Gap of a valence-bond solid of spins 3/2, 1 and 2

An infinite chain repeats the sites A, B, C, D, E, F, of spins 3/2, 1, 1, 3/2, 2, 2. H = Σhᵢ has P(5/2) on AB, P(2) on BC, P(5/2) on CD, P(5/2) + P(7/2) on DE, P(3) + P(4) on EF and P(5/2) + P(7/2) on FA, where P(J) projects two neighbours on total spin J. Bound the bulk gap Δ.

All bounds are rounded outwards (lower ones down, upper ones up). The percentage width comes from the printed bounds, as does the percentage after “at least”, which is rounded down.

The ground state Ω has n = 1, 1, 1, 2, 2, 2 spin-½ singlets on AB, BC, CD, DE, EF, FA, which caps J at 3/2, 1, 3/2, 3/2, 2, 3/2, and is unique by the AKLT argument. With x = Sᵢ·Sᵢ₊₁:
AB, CD: J = 1/2, 3/2, 5/2 has x = −5/2, −1, 3/2, so h = (2x + 5)(x + 1)/20
BC: J = 0, 1, 2 has x = −2, −1, 1, so h = (x + 2)(x + 1)/6
DE, FA: J = 1/2, 3/2, 5/2, 7/2 has x = −9/2, −3, −1/2, 3, so h = −(2x + 9)(x + 3)(x − 4)/90
EF: J = 0, 1, 2, 3, 4 has x = −6, −5, −3, 0, 4, so h = −(x + 6)(x + 5)(x + 3)(3x − 14)/1260

Upper bounds. The single mode ΣuᵢSᵢᶻΩ is orthogonal to Ω. Sᵢᶻ raises a bond's total spin J by at most 1, so the bond costs K|uᵢ − uᵢ₊₁|², with K the product of the top J's probability, the mean squared matrix element and the first penalty. Correlations are ⟨SᵢᶻSⱼᶻ⟩ = (Sᵢ+1)(Sⱼ+1)/3 times −n/(n+2) for each bond between.
bond | J: probability | squared element | K | −n/(n+2)
AB | 1/2: 4/9, 3/2: 5/9 | 3/2 → 5/2: 3/10 | 1/6 | −1/3
BC | 0: 1/3, 1: 2/3 | 1 → 2: 5/18 | 5/27 | −1/3
CD | 1/2: 4/9, 3/2: 5/9 | 3/2 → 5/2: 3/10 | 1/6 | −1/3
DE | 1/2: 1/2, 3/2: 1/2 | 3/2 → 5/2: 7/10 | 7/20 | −1/2
EF | 0: 1/5, 1: 9/20, 2: 7/20 | 2 → 3: 4/5 | 7/25 | −1/2
FA | 1/2: 1/2, 3/2: 1/2 | 3/2 → 5/2: 7/10 | 7/20 | −1/2
For uᵢ = (−1)ⁱ a cell has energy 4046/675 and squared norm 3415/129, so Δ ≤ 0.227. Multiplying uᵢ by 1, 1, 1, 1, 2, 2 on A, B, C, D, E, F changes these to 17353/1350 and 37631/645, so Δ ≤ 0.221. Optimizing a plane wave that alters Ω's matrix-product tensors on 1, 2, 3 sites (23, 85, 273 parameters, 0.2 s) gives Δ ≤ 0.219, 0.1864, 0.1839 at a phase per cell of 0. On 2 sites, waves with Sᶻ = 0, 1, 2 give 0.1864, 0.1864, 0.496.

On three sites the penalized spins of the two bonds overlap by 6j symbols. The lowest sectors of h₁ + h₂ with several states in which both bonds can be penalized:
sites | total spin | bond spins | overlaps | least nonzero level
ABC | 3/2 | 5/2 × 2 | [[√5/10]] | 20E² − 40E + 19 = 0, E = (10 − √5)/10
ABC | 5/2 | 5/2 × 2 | [[√30/10]] | 10E² − 20E + 7 = 0, E = (10 − √30)/10
CDE | 3/2 | 5/2 × 5/2 | [[3/10]] | 7/10
CDE | 5/2 | 5/2 × 5/2,7/2 | [[6√14/35,1/√35]] | (E − 1)(25E² − 50E + 14) = 0, E = (5 − √11)/5
CDE | 7/2 | 5/2 × 5/2,7/2 | [[3√105/35,2√70/35]] | 1
DEF | 3/2 | 5/2,7/2 × 3 | [[3√21/35], [√7/35]] | 3/5
DEF | 5/2 | 5/2,7/2 × 3,4 | [[13√14/70,3√30/70], [3√42/70,√10/70]] | 875E⁴ − 3500E³ + 4710E² − 2420E + 336 = 0, E = 0.2156
DEF | 7/2 | 5/2,7/2 × 3,4 | [[2√105/35,4/7], [√70/14,√6/14]] | (E − 2)(35E² − 70E + 33) = 0, E = (35 − √70)/35
BCD has the same least levels as ABC.
FAB has the same least levels as CDE.
EFA has the same least levels as DEF.
Over all sectors, listed or not, the nonzero levels are at least 0.4522 on ABC and BCD; 0.3366 on CDE and FAB; 0.2155 on DEF and EFA. As H² ≥ Σ(hᵢ + hᵢ₊₁)² − Σhᵢ², and h² is at most its largest weight times h, H² ≥ γH holds with γ, set by EF, equal to 0.2155 + 0.2155 − 1, which is not positive.

Lower bounds. Let εₘ be the least nonzero level of m consecutive terms with open ends. Terms more than 1 apart commute, so their products are ≥ 0, and ‖h‖ ≤ 1. Squaring the block and adding its translates, as Knabe did, then gives Δ ≥ (mεₘ − 1)/(m − 1). Gosset and Mozgunov's weights j(m + 1 − j) on the terms give (28/27)(ε₆ − 3/28) at m = 6. More flexibly, a semidefinite program makes Σᵢⱼhᵢhⱼ/(m − |i − j|) − γΣhᵢ/m + Y⊗1 − 1⊗Y ≥ 0 on the block, where Y acts on the excited states of m − 1 terms, within each total spin. Over all translates Y cancels and only distant products are missing, so H² ≥ γH and Δ ≥ γ.
m | largest matrix | εₘ ≥ | its total spin and sites | Knabe | Gosset–Mozgunov | unknowns in Y | γ | seconds
2 | 4 | 0.2155 | 5/2, DEF | none | none | 9 | fails (≈ −0.37) | 0.06
3 | 13 | 0.1949 | 1, DEFA | none | none | 98 | 0.113 | 0.3
4 | 36 | 0.1899 | 2, CDEFA | none | none | 998 | 0.1766 | 1
5 | 101 | 0.1921 | 1, BCDEFA | none | 0.0538 | – | not run | 0.3
6 | 415 | 0.1916 | 5/2, ABCDEFA | 0.0299 | 0.0875 | – | not run | 2

What mattered at m = 4. Each version of that inequality is limited by a worst block state (uncertified), whose products at distance 0, 1, … add up to about the best γ, in units of its energy. With Y = 0 it has 15, 35, 35, 15% of its energy on successive terms (averaged over degenerate states), whereas Y forces equal shares, on average over where the block starts.
version | % of its energy in the leading parts of h | products by distance | γ
Y = 0 | EF(3): 44, DE(5/2): 22, FA(5/2): 22, AB(5/2): 4, the rest: 8 | 1.000, −1.165, 0.145, 0.003 | none
no products beyond distance 1 | EF(3): 32, DE(5/2): 21, FA(5/2): 21, AB(5/2): 8, the rest: 18 | 1.000, −1.070 | none
full | EF(3): 34, DE(5/2): 22, FA(5/2): 22, AB(5/2): 8, the rest: 14 | 1.000, −0.945, 0.117, 0.004 | 0.1766

So 0.1766 ≤ Δ ≤ 0.1839, a width of 4.0% of the upper bound. The bound from the best explicit u above is too high by at least 20%.